Two-electron density-matrix bounds for ClF₂⁺, (14e, 9o)

The model geometry is C2v, with these bond lengths in Å: each Cl–F 1.57. Angle: F1–Cl–F2 103°. H is the Coulomb Hamiltonian of 14 electrons in the 9 natural orbitals of a ¹A₁ CASSCF/cc-pVDZ solution, with 10 inner orbitals (6 a₁, 1 b₁, 3 b₂) kept full. This finite model is defined by its integrals in double precision, and its lower bounds say nothing about the continuum.

Orbitals (C2v labels; main atomic weights):
1 (b₁): π(Cl–F); F 2p 68%, Cl 3p 31%
2 (a₂): nonbonding π; F 2p 100%
3 (b₁): π*(Cl–F); Cl 3p 68%, F 2p 32%
4 (a₁): nonbonding; F 2p 86%, Cl 3s 9%
5 (b₂): nonbonding; F 2p 93%
6 (a₁): σ(Cl–F); F 2p 57%, Cl 3p 40%
7 (b₂): σ(Cl–F); F 2p 72%, Cl 3p 25%
8 (a₁): σ*(Cl–F); Cl 3p 43%, F 2p 41%
9 (b₂): σ*(Cl–F); Cl 3p 57%, F 2p 33%

The determinant Φ with occupations |222222200⟩ lies at −657.7652 hartree. E is H's lowest singlet eigenvalue, in millihartree (mEh) from there, and −E will be called the correlation energy. How closely does each positivity condition bound E, and what does it forbid?

Energy bounds are rounded outwards (lower ones down, upper ones up). The gaps and percentages that follow come from the printed numbers, and are rounded down where marked ≥.

⟨H⟩ is linear in the one- and two-electron density matrices (the moments), so its minimum under conditions that every state obeys is a lower bound, here certified in interval arithmetic. The minimizing moments are called the optimum. With annihilators a, occupations n = a†a and their total N, ⟨B†B⟩ ≥ 0 for any linear combination B of monomials aa (D), a†a† (Q) or a†a (G). For aaa (T1) or a†aa (T2), the three-electron terms cancel in ⟨B†B + BB†⟩ ≥ 0. The moments are spin-invariant, and obey the sum rules ⟨X(N − 14)⟩ = ⟨XS_z⟩ = 0 for X = 1 or a†a. So the 14 electrons form 28 singlet and 63 triplet pairs, and the 4 holes 3 and 3. The 492 distinct moments fill blocks of these sizes.
operators | A₁ | A₂ | B₁ | B₂
D, Q, spin 0 | 16 | 9 | 9 | 11
D, Q, spin 1 | 7 | 9 | 9 | 11
G, spin 0 | 23 | 18 | 18 | 22
G, spin 1 | 23 | 18 | 18 | 22
T1, spin 1/2 | 62 | 58 | 58 | 62
T1, spin 3/2 | 19 | 25 | 21 | 19
T2, spin 1/2 | 189 | 175 | 176 | 189
T2, spin 3/2 | 81 | 83 | 79 | 81

H couples Φ by V = 193 mEh to a function with occupations |222221111⟩ that lies Δ = 1443 above it, so those two alone reach about Δ/2 − √(V² + Δ²/4) = −25. Full CI (151 ¹A₁ functions) gives a state Ψ with the leading weights |222222200⟩ 0.936, |222221111⟩ 0.021, |222222020⟩ 0.0079, |222220220⟩ 0.0073, |222222002⟩ 0.0049, |222211211⟩ 0.0041 and occupations 1.999, 1.999, 1.998, 1.991, 1.991, 1.947, 1.944, 0.072, 0.059. Ψ proves E ≤ −91.7055 and is numerically exact, so a lower bound's gap to that is its own slack. Among cheaper upper bounds, CISD (37 functions) gives −86.8 and CISDT (93 functions) gives −90.01.

In the ladder, Pauli caps each spin orbital at one electron. An eigenvalue is the least value of a condition's mean square over B with coefficients of norm 1, and the last column has those below −10⁻⁵ of the next two conditions, at each optimum.
conditions | E ≥ | gap | gap over −E | seconds | eigenvalues
D | −25191 | 25099.2945 | 27369% | 0.1 | Q −6.0, G −42
D+Pauli | −18593 | 18501.2945 | 20175% | 0.1 | Q −1.0, G −11
DQ | −257.8 | 166.0945 | 181% | 0.1 | G −0.53, T1 −0.24
DG | −133.2 | 41.4945 | 45% | 0.2 | Q −0.13, T1 −0.062
DQG | −94.63 | 2.9245 | 3.2% | 0.3 | T1 −0.0025, T2 −0.0042
DQG+T1 | −94.12 | 2.4145 | 2.6% | 0.5 | T2 −0.0024
DQG+T2 | −91.8686 | 0.1631 | 0.18% | 4.4 | –
DQG+T1+T2 | −91.8686 | 0.1631 | 0.18% | 6.8 | –

D alone lets orbital 7 [σ(Cl–F)] hold 5.12 electrons, and Pauli closes 26% of the D gap.

The D+Pauli optimum violates Q, for example on orbitals 2 [nonbonding π] and 4 [nonbonding]. For B = a†₂↑a†₄↑, B†B = (1−n₂↑)(1−n₄↑) = 1 − n₂↑ − n₄↑ + n₂↑n₄↑ has the rounded mean 0.000 in Ψ, but −0.856 in that optimum. In all, Q closes 99.1% of the D+Pauli gap. Imposing this inequality alone gains next to nothing. All of Q on these 2 orbitals gains next to nothing.

The DQ optimum violates G, for example on orbitals 8, 9 [σ*(Cl–F)]. Take B₁ = a†₈↑a₉↑ and B₂ = a†₉↓a₈↓.
rounded mean of | Ψ | DQ
B₁†B₁ = (1−n₈↑)n₉↑ = n₉↑ − n₈↑n₉↑ | 0.025 | 0.039
B₂†B₂ = n₈↓(1−n₉↓) = n₈↓ − n₈↓n₉↓ | 0.032 | 0.030
B₁†B₂ = a†₉↑a₈↑a†₉↓a₈↓ = a†₉↑a†₉↓a₈↓a₈↑ | 0.010 | −0.066
In the last column the cross term's size exceeds the Cauchy–Schwarz limit √(0.039×0.030) = 0.034. For B = B₁ + B₂, ⟨B†B⟩ = 0.039 + 0.030 − 2×0.066 = −0.063, against 0.077 in Ψ. In all, G closes 98% of the DQ gap. Imposing this 2×2 block alone gives E ≥ −256.7, or 0.7% of the gain from G. All of G on these 2 orbitals gives E ≥ −254.1, or 2.3% of that gain.

The DG optimum violates Q, for example on orbitals 2 [nonbonding π] and 3 [π*(Cl–F)]. Take B₁ = a†₃↑a†₃↓ and B₂ = a†₂↑a†₂↓.
rounded mean of | Ψ | DG
B₁†B₁ = (1−n₃↑)(1−n₃↓) = 1 − n₃↑ − n₃↓ + n₃↑n₃↓ | 0.001 | 0.018
B₂†B₂ = (1−n₂↑)(1−n₂↓) = 1 − n₂↑ − n₂↓ + n₂↑n₂↓ | 0.000 | 0.011
B₁†B₂ = a₃↓a₃↑a†₂↑a†₂↓ = a†₂↑a†₂↓a₃↓a₃↑ | 0.000 | −0.044
In the last column the cross term's size exceeds the Cauchy–Schwarz limit √(0.018×0.011) = 0.014. For B = B₁ + B₂, ⟨B†B⟩ = 0.018 + 0.011 − 2×0.044 = −0.059, against 0.001 in Ψ. In all, Q closes 93% of the DG gap. Imposing this 2×2 block alone gives E ≥ −132.2, or 2.6% of the gain from Q. All of Q on these 2 orbitals gives E ≥ −130.9, or 6.0% of that gain.

T1 closes 17% of the DQG gap. Its eigenvalue −0.0025 at that optimum belongs to B = 0.54 a₉↑a₈↓a₇↑ + 0.53 a₉↓a₉↑a₆↑ − 0.47 a₉↓a₈↑a₇↑ + 0.26 a₈↓a₈↑a₆↑ + 0.21 a₉↓a₇↑a₆↑ + …

The DQG optimum violates T2, for example on orbitals 6, 7 [σ(Cl–F)] and 8, 9 [σ*(Cl–F)]. Take B₁ = a†₆↓a₈↑a₇↑, B₂ = a†₇↓a₈↑a₆↑ and B₃ = a†₆↓a₉↑a₆↑ (braces are anticommutators).
rounded mean of | Ψ | DQG
{B₁†, B₁} = (1−n₆↓)n₇↑n₈↑ + n₆↓(1−n₇↑)(1−n₈↑) = n₆↓ − n₆↓n₇↑ − n₆↓n₈↑ + n₇↑n₈↑ | 0.0144 | 0.0192
{B₂†, B₂} = n₆↑(1−n₇↓)n₈↑ + (1−n₆↑)n₇↓(1−n₈↑) | 0.0140 | 0.0121
{B₃†, B₃} = n₆↑(1−n₆↓)n₉↑ + (1−n₆↑)n₆↓(1−n₉↑) | 0.0117 | 0.0099
{B₁†, B₂} = −[n₈↑ + (1−n₈↑)]a†₇↑a†₇↓a₆↓a₆↑ = −a†₇↑a†₇↓a₆↓a₆↑ | −0.0122 | −0.0136
{B₁†, B₃} = [(1−n₆↓) + n₆↓]a†₇↑a†₈↑a₉↑a₆↑ = a†₇↑a†₈↑a₉↑a₆↑ | 0.0117 | 0.0129
{B₂†, B₃} = −[n₆↑ + (1−n₆↑)]a†₆↓a†₈↑a₉↑a₇↓ = −a†₆↓a†₈↑a₉↑a₇↓ | −0.0093 | −0.0057
For B = 2B₁ + B₂ − 2B₃, the last column gives ⟨B†B + BB†⟩ = 4×0.0192 + 0.0121 + 4×0.0099 − 4×0.0136 − 8×0.0129 + 4×0.0057 = −0.0063, against 0.0132 in Ψ. In all, T2 closes 94% of the DQG gap. Imposing this 3×3 block alone gives E ≥ −94.58, or 1.8% of the gain from T2. All of T2 on these 4 orbitals gives E ≥ −94.45, or 6.5% of that gain.

The DQG+T1 optimum violates T2, for example on orbitals 6, 7 [σ(Cl–F)] and 8, 9 [σ*(Cl–F)]. Take B₁ = a†₆↓a₈↑a₇↑, B₂ = a†₇↓a₈↑a₆↑, B₃ = a†₆↓a₉↑a₆↑ and B₄ = a†₈↓a₉↑a₈↑.
rounded mean of | Ψ | DQG+T1
{B₁†, B₁} = (1−n₆↓)n₇↑n₈↑ + n₆↓(1−n₇↑)(1−n₈↑) = n₆↓ − n₆↓n₇↑ − n₆↓n₈↑ + n₇↑n₈↑ | 0.01440 | 0.01699
{B₂†, B₂} = n₆↑(1−n₇↓)n₈↑ + (1−n₆↑)n₇↓(1−n₈↑) | 0.01405 | 0.01277
{B₃†, B₃} = n₆↑(1−n₆↓)n₉↑ + (1−n₆↑)n₆↓(1−n₉↑) | 0.01169 | 0.01133
{B₄†, B₄} = n₈↑(1−n₈↓)n₉↑ + (1−n₈↑)n₈↓(1−n₉↑) | 0.00571 | 0.00573
{B₁†, B₂} = −[n₈↑ + (1−n₈↑)]a†₇↑a†₇↓a₆↓a₆↑ = −a†₇↑a†₇↓a₆↓a₆↑ | −0.01222 | −0.01273
{B₁†, B₃} = [(1−n₆↓) + n₆↓]a†₇↑a†₈↑a₉↑a₆↑ = a†₇↑a†₈↑a₉↑a₆↑ | 0.01165 | 0.01255
{B₁†, B₄} = −[n₈↑ + (1−n₈↑)]a†₇↑a†₈↓a₉↑a₆↓ = −a†₇↑a†₈↓a₉↑a₆↓ | −0.00032 | 0.00060
{B₂†, B₃} = −[n₆↑ + (1−n₆↑)]a†₆↓a†₈↑a₉↑a₇↓ = −a†₆↓a†₈↑a₉↑a₇↓ | −0.00929 | −0.00736
{B₂†, B₄} = −[n₈↑ + (1−n₈↑)]a†₆↑a†₈↓a₉↑a₇↓ = −a†₆↑a†₈↓a₉↑a₇↓ | −0.00343 | −0.00475
{B₃†, B₄} = [n₉↑ + (1−n₉↑)]a†₆↑a†₈↓a₈↑a₆↓ = a†₆↑a†₈↓a₈↑a₆↓ | −0.00037 | 0.00014
For B = 2B₁ + 2B₂ − B₃ + B₄, the last column gives ⟨B†B + BB†⟩ = 4×0.01699 + 4×0.01277 + 0.01133 + 0.00573 − 8×0.01273 − 4×0.01255 + 4×0.00060 + 4×0.00736 − 4×0.00475 − 2×0.00014 = −0.00338, against 0.00974 in Ψ. In all, T2 closes 93% of the DQG+T1 gap. Imposing this 4×4 block alone gives E ≥ −94.09, or 1.3% of the gain from T2. All of T2 on these 4 orbitals gives E ≥ −94.01, or 4.9% of that gain.

The optima's moments, here and above, are uncertified. In this selection, n with no arrow counts both spins, and S is an orbital's spin.
rounded mean of | Ψ | DQG+T1+T2 | DQG+T1 | DQG | DQ
n₁ | 1.999 | 1.999 | 1.999 | 1.999 | 2.000
n₂ | 1.999 | 1.999 | 1.999 | 1.999 | 1.999
n₃ | 1.998 | 1.998 | 1.997 | 1.997 | 1.997
n₄ | 1.991 | 1.991 | 1.990 | 1.990 | 1.755
n₅ | 1.991 | 1.990 | 1.989 | 1.988 | 1.745
n₆ | 1.947 | 1.947 | 1.945 | 1.944 | 1.881
n₇ | 1.944 | 1.944 | 1.943 | 1.942 | 1.869
n₈ | 0.072 | 0.072 | 0.076 | 0.076 | 0.367
n₉ | 0.059 | 0.059 | 0.063 | 0.063 | 0.386
a†₈↑a†₈↓a₇↓a₇↑ | −0.087 | −0.087 | −0.082 | −0.080 | −0.123
a†₈↑a†₈↓a₆↓a₆↑ | −0.085 | −0.085 | −0.095 | −0.104 | −0.095
a†₉↑a†₉↓a₇↓a₇↑ | −0.070 | −0.070 | −0.078 | −0.087 | −0.057
S₆·S₇ | −0.016 | −0.016 | −0.016 | −0.014 | −0.031
S₈·S₉ | −0.014 | −0.014 | −0.013 | −0.011 | 0.060

So −91.8686 ≤ E ≤ −91.7055. CISD provably holds at least 86.8/94.63 ≥ 91.7% of the correlation energy by DQG, and 86.8/91.8686 ≥ 94.4% by DQG+T1+T2.